Consistent marginals for the spin-(3/2, ½, ½) Heisenberg comb with two-spin teeth

Each cell n ∈ ℤ has spins aₙ, bₙ and cₙ of lengths 3/2, ½ and ½ (ħ = 1), and

H = Σₙ [aₙ·aₙ₊₁ + 0.5 aₙ·bₙ + bₙ·cₙ].

Bound the ground-state energy per cell, e, by requiring a cluster's density matrix to look translation invariant.

Gaps and percentages come from the printed, rounded numbers, unless stated otherwise.

On the consecutive sites a₁, b₁, c₁, a₂, b₂, c₂, a₃ (written a₁…a₃), sharing each term equally among its copies gives

K = (1/2) (a₁·a₂ + a₂·a₃ + b₁·c₁ + b₂·c₂) + (1/4) (a₁·b₁ + a₂·b₂),

whose translates add up to H. The lowest sectors of K begin at −3.596 for total spin ½ (29 multiplets), −3.9065 for 3/2 (46) and −3.511 for 5/2 (45). So e ≥ −3.9065 (bounds are verified and rounded outwards). Averaged over translations, the true state has the same reduced density matrix (marginal) on a₁…a₂ and a₂…a₃, and minimizing ⟨K⟩ under that condition raises the bound to −3.8878. To see what matters, each row below requires one more operator to have the same mean on all its copies in the cluster. Each was picked for its gain and simplicity, from up to 13 tried at that step.

operator | copies' means in the previous optimal density matrix | e ≥ | part of the full gain so far | lost if only this row is dropped (from unrounded values)
{bₙ·aₙ₊₁, aₙ₊₁·cₙ} (anticommutator) | −1.59, −1.80 | −3.8952 | 60% | 0.2%
bₙ·aₙ₊₁ | 0.40, 0.50 | −3.8926 | 74% | under 0.1%
aₙ·bₙ | −0.587, −0.512 | −3.8888 | 95% | 15%
cₙ·aₙ₊₁ | −0.428, −0.433 | −3.8884 | 97% | under 0.1%
(aₙ·bₙ)(cₙ·aₙ₊₁) | 0.838, 0.844 | −3.8883 | 97% | 0.4%
(aₙ·aₙ₊₁)² | 9.617, 9.586 | −3.8883 | 97% | 1%
aₙ·aₙ₊₁ | −2.953, −2.956 | −3.8881 | 98% | 0.9%

The multipliers of these conditions add terms that cancel between translates. Rounded, they give the certificate

K′ = 0.6 a₁·a₂ + 0.4 a₂·a₃ + 0.05 a₁·b₁ + 0.45 a₂·b₂ + 0.5 b₁·c₁ + 0.5 b₂·c₂ − 0.07 {b₁·a₂, a₂·c₁} + 0.07 {b₂·a₃, a₃·c₂} − 0.09 b₁·a₂ + 0.09 b₂·a₃ + 0.06 c₁·a₂ − 0.06 c₂·a₃ − 0.05 (a₁·b₁)(c₁·a₂) + 0.05 (a₂·b₂)(c₂·a₃) + 0.03 (a₁·a₂)² − 0.03 (a₂·a₃)².

The lowest sectors of K′ begin at −3.544 for total spin ½, −3.8888 for 3/2 and −3.511 for 5/2. So e ≥ −3.8888. The last row's −3.8881 uses the multipliers before rounding, and the full −3.8878 uses all the conditions, in separate certificates.

Matrix-product states of bond dimension χ give e ≤ −3.285 (χ = 2), −3.612 (χ = 4), −3.684 (χ = 8), −3.701 (χ = 16) and −3.705 (χ = 32). The best product state found has −2.875, so the correlation energy is about 0.830. The table's three lower bounds impose no condition, equal means for the terms of H, and equal marginals. The gap from the third to −3.705 is given relative to the correlation energy.

best cluster tried of each length | states | no condition | terms of H | marginals | gap | time
a₁…a₂ | 64 | −4.625 | −4.625 | −4.625 | 111% | 0.4 s
a₁…b₂ | 128 | −4.596 | −4.585 | −4.585 | 106% | 0.07 s
a₁…c₂ | 256 | −4.585 | −4.585 | −4.585 | 106% | 0.09 s
a₁…a₃ | 1024 | −3.9065 | −3.899 | −3.8878 | 22% | 0.3 s
c₁…a₄ | 2048 | −3.9065 | −3.899 | −3.882 | 21% | 0.6 s
a₁…c₃ | 4096 | −3.907 | −3.8952 | −3.867 | 20% | 2 s

Hence −3.867 ≤ e ≤ −3.705. The lower bound comes from the marginals on a₁…c₃, by a separate certificate that is not printed. On a₁…c₃, operators outside H close 15% of the gap left at −3.8952.

uncertified mean | optimum on 7 spins | on 9 | trial state
aₙ·aₙ₊₁ | −2.955 | −2.947 | −2.781
aₙ·bₙ | −0.538 | −0.471 | −0.514
bₙ·cₙ | −0.664 | −0.684 | −0.668
{bₙ·aₙ₊₁, aₙ₊₁·cₙ} | −1.750 | −1.795 | −1.746
bₙ·aₙ₊₁ | 0.423 | 0.395 | 0.399
cₙ·aₙ₊₁ | −0.434 | −0.419 | −0.413
(aₙ·bₙ)(cₙ·aₙ₊₁) | 0.843 | 0.869 | 0.805
(aₙ·aₙ₊₁)² | 9.610 | 9.570 | 8.841

The optimum has entropy 2.00 bits on a₁…a₃ but 2.41 on a₁…a₂, a drop that no translation-invariant state can have. On a₁…c₃ the drop is 0.36 bits.

With coefficient g on O = aₙ·aₙ₊₁ + bₙ·cₙ, equal marginals within a₁…c₃ and freshly optimized trial states with χ ≤ 16 give:

g | e ≥ | e ≤ | product state | gap | ⟨O⟩ at the optimum | in the trial state
0.25 | −1.302 | −1.268 | −1.000 | 13% | −2.996 | −2.854
0.5 | −2.102 | −2.028 | −1.625 | 18% | −3.363 | −3.192
1 | −3.867 | −3.701 | −2.875 | 20% | −3.631 | −3.444
1.5 | −5.702 | −5.443 | −4.125 | 20% | −3.697 | −3.514
2 | −7.557 | −7.208 | −5.375 | 19% | −3.721 | −3.540